A sum of squares for three coupled anharmonic coordinates

(a) A particle in three dimensions has H = −∇² + V with V = x²y² + x²z² + y⁴/4 + x² − yz/4 + 9z² (ħ²/2m = 1). E₀ is its lowest energy. Enclose E₀ between a sum of squares and a Gaussian.
(b) As in (a), with V = 4x²y² + x²z² + y⁴/4 + x² − yz/4 + 9z².
(c) As in (a), with V = 9x²y² + x²z² + y⁴/4 + x² − yz/4 + 9z².

Bounds are rounded outwards (lower ones down, upper ones up). Gaps and percentages come from the rounded numbers as printed.

(a) For any real vector field W, H = ΣAᵢ†Aᵢ + U with Aᵢ = ∂ᵢ + Wᵢ and U = V + div W − |W|². So E₀ ≥ min U.

W = (x, y, z) has div W = 3 and |W|² = x² + y² + z², so
  U = x²y² + x²z² + y⁴/4 − y² − yz/4 + 8z² + 3
    = (1/4)(y² − 9/4)² + x²y² + x²z² + (1/8)(y − z)² + 63z²/8 + 111/64
and E₀ ≥ 111/64 > 1.734.

W = (x, 3y/5, 29z/10) has div W = 9/2 and |W|² = x² + 9y²/25 + 841z²/100, so
  U = x²y² + x²z² + y⁴/4 − 9y²/25 − yz/4 + 59z²/100 + 9/2
    = (1/4)(y² − 4/5)² + x²y² + x²z² + (1/25)(y − 25z/8)² + 319z²/1600 + 217/50
and E₀ ≥ 217/50 = 4.34.

W = (x, 19y/30 − z/30, 89z/30 − y/30) has div W = 23/5 and |W|² = x² + 181y²/450 − 6yz/25 + 3961z²/450, so
  U = x²y² + x²z² + y⁴/4 − 181y²/450 − yz/100 + 89z²/450 + 23/5
    = (1/4)(y² − 38/45)² + x²y² + x²z² + (1/50)(y − z/4)² + 283z²/1440 + 8954/2025
and E₀ ≥ 8954/2025 > 4.421.

Upper bound. Let ψ² be Gaussian with covariance C = [[α, 0, 0], [0, β, κ], [0, κ, δ]] and mean 0, so that its kinetic energy is tr C⁻¹/4. Here ⟨V⟩ = αβ + αδ + 3β²/4 + α − κ/4 + 9δ. With α = 1/3, β = 1/2, δ = 1/6 and κ = 0, E₀ ≤ (3/4 + 1/2 + 3/2) + (1/6 + 1/18 + 3/16 + 1/3 + 3/2) = 719/144 < 4.994.

So 4.421 ≤ E₀ ≤ 4.994, a gap of 12% of the zero-point energy. Numerically (uncertified) E₀ ≈ 4.9562. On the same scale the lower bounds 1.734, 4.340 and 4.421 miss it by 65%, 12% and 11%, and the upper by 0.76%.

(b) W = (x, y, z) has div W = 3 and |W|² = x² + y² + z², so
  U = 4x²y² + x²z² + y⁴/4 − y² − yz/4 + 8z² + 3
    = (1/4)(y² − 9/4)² + 4x²y² + x²z² + (1/8)(y − z)² + 63z²/8 + 111/64
and E₀ ≥ 111/64 > 1.73.

W = (x, y/2, 23z/8) has div W = 35/8 and |W|² = x² + y²/4 + 529z²/64, so
  U = 4x²y² + x²z² + y⁴/4 − y²/4 − yz/4 + 47z²/64 + 35/8
    = (1/4)(y² − 3/5)² + 4x²y² + x²z² + (1/20)(y − 5z/2)² + 27z²/64 + 857/200
and E₀ ≥ 857/200 > 4.28.

Upper bound. Here ⟨V⟩ = 4αβ + αδ + 3β²/4 + α − κ/4 + 9δ. With α = 1/3, β = 1/3, δ = 1/6 and κ = 0, E₀ ≤ (3/4 + 3/4 + 3/2) + (4/9 + 1/18 + 1/12 + 1/3 + 3/2) = 65/12 < 5.42.

So 4.28 ≤ E₀ ≤ 5.42, a gap of 21% of the zero-point energy. Numerically (uncertified) E₀ ≈ 5.348. On the same scale the lower bounds 1.73 and 4.28 miss it by 68% and 20%, and the upper by 1.3%.

(c) W = (x, y, z) has div W = 3 and |W|² = x² + y² + z², so
  U = 9x²y² + x²z² + y⁴/4 − y² − yz/4 + 8z² + 3
    = (1/4)(y² − 7/3)² + 9x²y² + x²z² + (1/6)(y − 3z/4)² + 253z²/32 + 59/36
and E₀ ≥ 59/36 > 1.63.

W = (x, 3y/5, 14z/5) has div W = 22/5 and |W|² = x² + 9y²/25 + 196z²/25, so
  U = 9x²y² + x²z² + y⁴/4 − 9y²/25 − yz/4 + 29z²/25 + 22/5
    = (1/4)(y² − 4/5)² + 9x²y² + x²z² + (1/25)(y − 25z/8)² + 1231z²/1600 + 106/25
and E₀ ≥ 106/25 = 4.24.

W = (x, 5y/8 − z/40, 23z/8 − y/40) has div W = 9/2 and |W|² = x² + 313y²/800 − 7yz/40 + 6613z²/800, so
  U = 9x²y² + x²z² + y⁴/4 − 313y²/800 − 3yz/40 + 587z²/800 + 9/2
    = (1/4)(y² − 69/80)² + 9x²y² + x²z² + (1/25)(y − 15z/16)² + 4471z²/6400 + 110439/25600
and E₀ ≥ 110439/25600 > 4.31.

Upper bound. Here ⟨V⟩ = 9αβ + αδ + 3β²/4 + α − κ/4 + 9δ. With α = 1/4, β = 1/3, δ = 1/6 and κ = 0, E₀ ≤ (1 + 3/4 + 3/2) + (3/4 + 1/24 + 1/12 + 1/4 + 3/2) = 47/8 < 5.88.

So 4.31 ≤ E₀ ≤ 5.88, a gap of 27% of the zero-point energy. Numerically (uncertified) E₀ ≈ 5.765. On the same scale the lower bounds 1.63, 4.24 and 4.31 miss it by 72%, 26% and 25%, and the upper by 2.0%.